Density-matrix conditions for a seven-site cluster with 12 bonds in the Hubbard model

The seven sites have one orbital each, and the 12 bonds are 1–2–…–7, 1–7, 2–7, 3–5, 3–6, 3–7 and 4–7. The Hamiltonian is H = −t Σ hᵢⱼ + Σ εᵢnᵢ + U Σ nᵢ↑nᵢ↓, where hᵢⱼ = Σσ (c†ᵢσ cⱼσ + h.c.) hops along a bond. Here t = 1 and U = 4, so energies are in units of t. The site energy εᵢ is −3 on sites 4 and 6, and 0 elsewhere.

We bound E₀, the lowest energy of this finite lattice model with eight electrons and any spin, by minimizing ⟨H⟩ under conditions that every two-electron density matrix obeys. The dual solutions are verified in interval arithmetic.

Bounds are rounded outwards (lower ones down, upper ones up). Gaps, gains and their percentages come from the printed numbers.

The one-electron levels are −4.924, −3, −1.824, 0, 0.591, 1.371 and 1.787, so eight free electrons close a shell below a gap of 0.591. The best determinant found, which breaks spin symmetry with |n↑ − n↓| up to 0.72, gives E₀ ≤ −9.835 and a Lanczos vector of spin 0 over 1225 determinants gives E₀ ≤ −10.441, a correlation energy of 0.606.

Averaged over spin rotations and the symmetry (4↔6), the one- and two-electron density matrices have 437 distinct entries, which fix ⟨H⟩ and are tied by ⟨Σnᵢ⟩ = 8 and ⟨c†c(Σnᵢ − 8)⟩ = 0. Condition D asks for ⟨A†A⟩ ≥ 0 for every combination A of products cc, which gives blocks of 28 singlet and 21 triplet pairs. Alone, it lets all 28 electron pairs take the ground state of two electrons with the one-body terms divided by 7. That energy is at least −1.2531 for a singlet and −1.1321 for a triplet, so E₀ ≥ 28×(−1.2531) = −35.0868. This puts 6.61 electrons in one orbital.

Q does the same for c†c†, and G for c†c less a constant, with 49 charge and 49 spin operators. T1 and T2 ask for ⟨A†A + AA†⟩ ≥ 0 with A made of ccc or of c†cc, in which three-electron terms cancel; T2 has 343 spin-½ and 147 spin-3/2 operators. Symmetry splits the blocks further.

conditions | largest block | seconds | E₀ ≥ | gap/correlation energy
DQ | 22 | 0.1 | −11.530 | 180%
DG | 37 | 0.3 | −11.152 | 117%
DQG | 37 | 0.4 | −10.842 | 66%
DQG + T1 | 76 | 0.8 | −10.656 | 35%
DQG + T2 terms within a bond | 60 | 0.5 | −10.839 | 66%
DQG + T2 terms on any two sites | 99 | 0.5 | −10.789 | 57%
DQG + T1 + T2 | 234 | 4.8 | −10.555 | 19%

The optima found violate the missing conditions by these lowest eigenvalues, for A with a unit vector of coefficients over distinct products of spin orbitals.

optimum | Q (singlet, triplet) | G (charge, spin) | T1 (spin ½, 3/2) | T2 (spin ½, 3/2)
D | −2.9, −2.9 | −7.7, −20 | −2.9, −2.9 | −20, −20
DQ | imposed | −0.21, −0.18 | −0.11, −0.066 | −0.28, −0.24
DG | −0.11, −0.028 | imposed | −0.10, −0.028 | −0.13, −0.065
DQG | imposed | imposed | −0.045, −0.021 | −0.066, −0.044
DQG + T1 | imposed | imposed | imposed | −0.020, −0.022

A most violated T2 operator at the DQG optimum has 2%, 58% and 40% of its weight on one, two and three sites. Of the 0.287 that T1 and T2 gain together, T1 alone brings 65% and T2 within bonds 1%. Taking one block out of DQG lowers its unrounded bound by 0.282 for Q's singlets, 0.207 for G's spin block, 0.146 for D's singlets, 0.035 for G's charge block and 0.006 for Q's triplets, and by under 0.001 for D's triplets. Some of the uncertified optimal moments compare with the symmetry-averaged trial state's as follows.

moment | DQ | DQG | all five | trial state
⟨n₁⟩ | 0.966 | 0.977 | 0.941 | 0.886
⟨n₂⟩ | 0.990 | 0.972 | 0.975 | 0.989
⟨n₃⟩ | 0.932 | 0.938 | 0.948 | 0.959
⟨n₄⟩ | 1.600 | 1.622 | 1.655 | 1.704
⟨n₅⟩ | 0.962 | 0.959 | 0.938 | 0.897
⟨n₁↑n₁↓⟩ | 0.057 | 0.080 | 0.081 | 0.072
⟨n₂↑n₂↓⟩ | 0.076 | 0.099 | 0.116 | 0.125
⟨n₃↑n₃↓⟩ | 0.054 | 0.074 | 0.087 | 0.093
⟨n₄↑n₄↓⟩ | 0.600 | 0.627 | 0.663 | 0.710
⟨n₅↑n₅↓⟩ | 0.051 | 0.075 | 0.077 | 0.066
⟨h₁₂⟩ | 0.985 | 0.895 | 0.970 | 1.045
⟨h₁₇⟩ | 0.930 | 0.836 | 0.874 | 1.000
⟨h₂₃⟩ | 0.924 | 0.867 | 0.884 | 0.911
⟨h₂₇⟩ | 0.493 | 0.654 | 0.550 | 0.382
⟨h₃₄⟩ | 0.439 | 0.438 | 0.360 | 0.195
⟨S₁·S₂⟩ | −0.366 | −0.222 | −0.250 | −0.290
⟨S₁·S₇⟩ | −0.339 | −0.190 | −0.189 | −0.243
⟨S₂·S₃⟩ | −0.305 | −0.188 | −0.213 | −0.239
⟨S₂·S₇⟩ | −0.064 | −0.073 | −0.021 | 0.042
natural occupation 3 | 1.868 | 1.838 | 1.828 | 1.835
natural occupation 4 | 1.314 | 1.148 | 1.273 | 1.575
natural occupation 5 | 0.655 | 0.816 | 0.682 | 0.400
natural occupation 6 | 0.132 | 0.172 | 0.179 | 0.161

As U varies, the first three rungs give these lower bounds.

U | best determinant | trial spin | E₀ ≤ | DQ | DG | DQG | last gap/correlation energy
−4 | −31.305 | 0 | −31.924 | −73.557 | −32.088 | −32.034 | 18%
1 | −16.835 | 0 | −16.934 | −17.060 | −16.956 | −16.946 | 12%
2 | −14.310 | 0 | −14.583 | −14.966 | −14.700 | −14.649 | 24%
4 | −9.835 | 0 | −10.441 | −11.530 | −11.152 | −10.842 | 66%
8 | −3.632 | 0 | −4.478 | −6.388 | −6.532 | −5.301 | 97%
16 | 4.867 | 0 | 4.549 | 2.196 | −0.233 | 3.448 | 346%